Error bounds on the double occupancy of H in phosphine

Phosphine, PH₃, has three equal bonds from P, spaced evenly about the z axis at the polar angle ∠HPz, one of them in the yz plane. It has P–H = 1.43 Å and ∠HPz = 57°. Ĥ is the Coulomb Hamiltonian of 8 electrons (10 more are frozen) in 7 orbitals: 4a₁² 2e⁴ 5a₁² of Hartree–Fock (RHF) in cc-pVDZ, and the 3 virtual combinations closest to the STO-3G space. Its rounded integrals define a finite-basis problem, not the continuum one. Energies are in mEh, with totals counted from E(RHF) = −342.470 Eh. The Fock levels are 4a₁ −853 (63% on P), 2e −515 (59% on H), 5a₁ −387 (86% on P), 3e 392 (59% on P) and 6a₁ 528 (51% on P). Percentages are uncertified weights of orbitals on sets of like atoms and, below, of vectors in excitations i → a of the RHF determinant (only the largest are listed).

ψ is the lowest of 260 ¹A′ states (in Cs), and A is the double occupancy of H, n↑n↓ in its atomic 1s orbital, averaged over the 3 such atoms. Operators are projected on these states. Atomic orbitals are the valence STO-3G functions, projected on the active orbitals and Löwdin-orthogonalized. Enclose ⟨A⟩ in ψ from the means E, a and standard deviations σ, Δ of Ĥ, A in trial states φ: Ritz vectors in the Hartree–Fock determinant's Krylov spaces. A sharp floor under the second level may be used. Bounds are rounded outwards. Widths are taken from the printed bounds; other table entries, intermediate steps and diagnostics use unrounded values.

As an exception, ratios quoted in the text come from the printed numbers. Bounds on sin θ and the margin after ± are rounded up, and the worst-case cos θ down.

On the ¹A′ states, verified factorizations give A₋ = 0 ≤ A ≤ A₊ = 1. The determinant's Δ² = 0.267² is 47% 2e → 3e, 18% 4a₁ → 6a₁ and 6.5% 5a₁ → 6a₁, and its σ² = 250² is 31% 2e² → 3e², 17% 4a₁ 2e → 3e 6a₁ and 8.5% 2e 5a₁ → 3e 6a₁. The second ¹A′ level (88% 5a₁ → 3e), rounded down, is β = 426. A verified Cholesky factorization of Ĥ − β plus a rank-one term proves that only ψ lies below it (this step needs the whole matrix, and is not timed below).

Write ψ = φ cos θ + χ sin θ, with χ ⊥ φ. Any admixture of levels above β adds to the spread of φ's energy, so (Temple, Eckart) tan θ ≤ σ/(β − E), which for Krylov 2 is 77.44/(426 + 44.0): at worst, sin θ = 0.1626 and cos θ = 0.9866. If B ⪰ 0 has mean b in φ, Cauchy–Schwarz gives ⟨B⟩ ≥ ⟨ψ|B|φ⟩²/b ≥ (b cos θ − Δ sin θ)²/b for a positive bracket (Weinhold). Here a = 0.267 and Δ = 0.2460. For B = A the bracket is 0.267×0.9866 − 0.2460×0.1626 = 0.223, so ⟨A⟩ ≥ 0.223²/0.267 ≈ 0.18. For B = 1 − A the bracket is 0.733×0.9866 − 0.2460×0.1626 = 0.683, so ⟨A⟩ ≤ 1 − 0.683²/0.733 ≈ 0.37. Without Δ, the bound a ± (A₊ − A₋) sin θ = 0.267 ± 0.163 is 1.7 times as wide.

The same steps for each trial state, with the milliseconds taken to find it, give:
φ | dimension | ms | E | σ | a | Δ | sin θ ≤ | lower | upper
RHF | 1 | <0.1 | 0.0 | 250 | 0.311 | 0.267 | 0.507 | 0.05 | 0.70
Krylov 2 | 2 | 0.2 | −44.0 | 77.4 | 0.267 | 0.246 | 0.163 | 0.18 | 0.37
Krylov 4 | 4 | 0.4 | −47.3 | 11.6 | 0.260 | 0.247 | 0.0246 | 0.248 | 0.273
Krylov 6 | 6 | 0.5 | −47.3 | 3.21 | 0.2598 | 0.247 | 0.00679 | 0.2564 | 0.2632
Krylov 8 | 8 | 0.7 | −47.4 | 0.721 | 0.2596 | 0.246 | 0.00153 | 0.2588 | 0.2604
Krylov 12 | 12 | 1 | −47.4 | 0.0135 | 0.259650 | 0.247 | 2.85×10⁻⁵ | 0.259636 | 0.259665

The RHF value, 0.31062201, is first excluded by Krylov 4, and Krylov 12 proves that correlation in this space lowers ⟨A⟩ by 0.050957 to 0.050987. The width at Krylov 12 is 0.057% of 0.0509, the distance from RHF's 0.3106 to the uncertified true 0.2597.

Diagonalization (uncertified) gives E₀ = −47.36 and ⟨A⟩ = 0.2596528, and locates the slack. For some of the trial states, the table compares the bound on sin θ that an exact E₀ would allow with the true value, and then shows what the error χ is made of and how much it changes ⟨A⟩:
φ | E − E₀ | Eckart's √((E − E₀)/(β − E₀)) | true sin θ | χ | unsigned cosine of χ and (A − a)φ | linear term, sin 2θ ⟨χ, Aφ⟩ | ⟨A⟩ − a
Krylov 2 | 3.3 | 0.084 | 0.048 | 73% doubles | 0.33 | −0.0078 | −0.0078
Krylov 4 | 0.086 | 0.014 | 0.0097 | 56% singles | 0.14 | −0.00065 | −0.00065
Krylov 6 | 0.0082 | 0.0042 | 0.0032 | 84% singles | 0.075 | −0.00012 | −0.00012
Krylov 8 | 0.00030 | 0.00080 | 0.00049 | 49% singles | 0.15 | 3.6×10⁻⁵ | 3.6×10⁻⁵

At Krylov 4, the bound on sin θ is 2.5 times the truth: it allows for an error only 473 above E₀, while the root-mean-square excitation is 1200.

With Krylov 12's sin θ ≤ 2.85×10⁻⁵, other observables are bounded too:
observable | range | RHF | a | Δ | lower | upper
P–H spin correlation, the scalar product of the valence spins on the two atoms, averaged over the 3 such bonds | [−1.25, 0] | −0.3679 | −0.458950 | 0.370 | −0.458972 | −0.458929
dipole moment μ_z, Σqz over all charges q, about the centre of nuclear charge (in D) | [−17.4, 12.9] | 0.7059 | 0.72710 | 3.79 | 0.72688 | 0.72732

Varying P–H, with new orbitals, Krylov 12 gives:
P–H | β − E | σ | sin θ ≤ | range | a | Δ | lower | upper
1.20 Å | 579 | 0.0137 | 2.37×10⁻⁵ | [0, 1] | 0.271758 | 0.253 | 0.271745 | 0.271770
1.43 Å | 473 | 0.0135 | 2.85×10⁻⁵ | [0, 1] | 0.259650 | 0.247 | 0.259636 | 0.259665
1.70 Å | 366 | 0.0470 | 0.000129 | [0, 1] | 0.24079 | 0.237 | 0.24072 | 0.24085
1.90 Å | 298 | 0.106 | 0.000358 | [0, 1] | 0.22250 | 0.229 | 0.22233 | 0.22267
2.30 Å | 190 | 0.286 | 0.00151 | [0, 1] | 0.1756 | 0.207 | 0.1749 | 0.1763

So ⟨A⟩ falls at each step from 1.20 Å to 2.30 Å.